Lower bounds from spin-reflection positivity for an 11-site piece of the square lattice in the Hubbard model

The sites, with one orbital each, lie on a square grid:

                 1
 2   3   4   5   6   7
 8   9      10  11

The 12 nearest-neighbour bonds are 2–3–4–5–6–7, 8–9, 10–11, 1–6, 2–8, 3–9, 5–10 and 6–11. The Hamiltonian is H = −t Σ hᵢⱼ + U Σ nᵢ↑nᵢ↓, where hᵢⱼ = Σσ (c†ᵢσ cⱼσ + h.c.) hops along a bond. Here t = 1 and U = 4, so energies are in units of t.

E(M) is the lowest energy of this finite lattice model with 11 electrons and Sᶻ = M, that is, with total spin at least M. We certify these energies and the spin gap.

Bounds are rounded outwards (lower ones down, upper ones up), unless marked ≈. Differences and percentages come from the printed numbers, and errors marked < are rounded up.

Sites 1, 3, 5, 7, 8 and 11 form one sublattice, against five in the other, and we start from half the difference, M = 1/2. Exchange particles and holes for the down spins, with a sign on one sublattice. A state becomes a 462×462 matrix W, indexed by the occupations a of six up electrons and b of six down holes. H acts as L(W) = TW + WT + D∘W, where T is the spinless hopping, ∘ multiplies entries, and D(a, b) = 24 − 4a·b. The cross term is minus a Gram matrix.

Replacing a Hermitian W by |W| can't raise that term and changes no other, so some lowest state has W₀ ⪰ 0 (Lieb). If W ≻ 0 and L(W) ⪰ eW, then E(1/2) tr(W₀W) = tr(W₀L(W)) ≥ e tr(W₀W). This matrix form of Barta's bound needs only 462×462 factorizations for 213,444 amplitudes. The one-electron levels are ±2.430, ±2.103, ±1.063, ±0.736 and 0 (three times). W = 1 has L(W) = 2T, so the lowest six give e ≈ 2×(−6.332) = −12.664. The best determinant found gives −5.27929 and a converged Lanczos vector −6.14177. Errors below are measured from the latter, as shares of the correlation energy between the two, 0.86248.

The matrix exp(−βT) is a projected spin-density-wave state, and multiplying its entries by exp(−gD), a Gutzwiller factor, keeps it positive. With tr W² = 1 and δ = 10⁻⁷ added to the diagonal, the largest e and the Rayleigh quotient bracket E(1/2) (a dash is below −100):

β | g = 0 | g = 0.05 | g = 0.1 | g = 0.2 | g = 0.3
0.3 | [−7.8, −4.9] | [−8.4, −4.4] | [−8.9, −3.9] | [−9.9, −2.9] | [−10.7, −2.1]
0.5 | [−21, −5.50] | [−7.6, −5.49] | [−7.5, −5.21] | [−8.7, −4.2] | [−9.8, −3.1]
0.7 | [−64, −5.28] | [−17, −5.69] | [−6.99, −5.72] | [−8.0, −5.0] | [−9.1, −3.9]
1.5 | [–, −3.9] | [−44, −5.0] | [−16.1, −5.66] | [−8.0, −5.83] | [−8.3, −4.9]
3 | [–, −3.1] | [−59, −4.3] | [−27, −5.20] | [−13.7, −5.75] | [−11.2, −5.15]
10 | [–, −2.9] | [−83, −4.1] | [−54, −5.0] | [−51, −5.63] | [−49, −5.1]

The best lower bound here, at β = 0.7 and g = 0.1, errs by 98%, and the best upper bound, at β = 1.5 and g = 0.2, by 36%. Lanczos vectors grown from W = 1 needn't be positive, so δ is tuned for their lower bounds.

steps | least eigenvalue of W | δ | E(1/2) ≥ | error | E(1/2) ≤ | error
4 | −0.01 | 0.03 | −7.68 | 178% | −5.418 | 84%
8 | −0.009 | 0.03 | −7.97 | 212% | −5.992 | 17%
12 | −0.007 | 0.1 | −9.43 | 381% | −6.091 | 5.9%
16 | −0.001 | 0.01 | −9.60 | 401% | −6.119 | 2.6%
24 | −8×10⁻⁴ | 0.01 | −9.00 | 331% | −6.1400 | 0.21%
32 | −3×10⁻⁵ | 0.001 | −7.45 | 152% | −6.14153 | 0.028%
48 | −10⁻⁶ | 3×10⁻⁵ | −6.227 | 9.9% | −6.14177 | <0.002%

After 118 Lanczos steps, W's eigenvalues begin 0.588, 0.471, 0.221, 0.219 and 0.168. With δ = 10⁻⁹ it proves −6.14179 ≤ E(1/2) ≤ −6.14177, in 1.1 s. Other sectors go the same way.

M | size of W | free electrons | E(M) ≥ | E(M) ≤ | E(M) − E(M − 1)
1/2 | 462 | −12.664 | −6.1418 | −6.1417 | –
3/2 | 330 | −12.664 | −5.9582 | −5.9581 | [0.1835, 0.1837]
5/2 | 165 | −11.192 | −5.2800 | −5.2799 | [0.6781, 0.6783]
7/2 | 55 | −9.066 | −4.3256 | −4.3255 | [0.9543, 0.9545]
9/2 | 11 | −4.860 | −2.3365 | −2.3364 | [1.9890, 1.9892]
11/2 | 1 | 0.000 | 0.0000 | 0.0000 | [2.3364, 2.3365]

So the ground state is a doublet, and the lowest state of higher spin is 0.1835 to 0.1837 above it, against 0.000 for free electrons.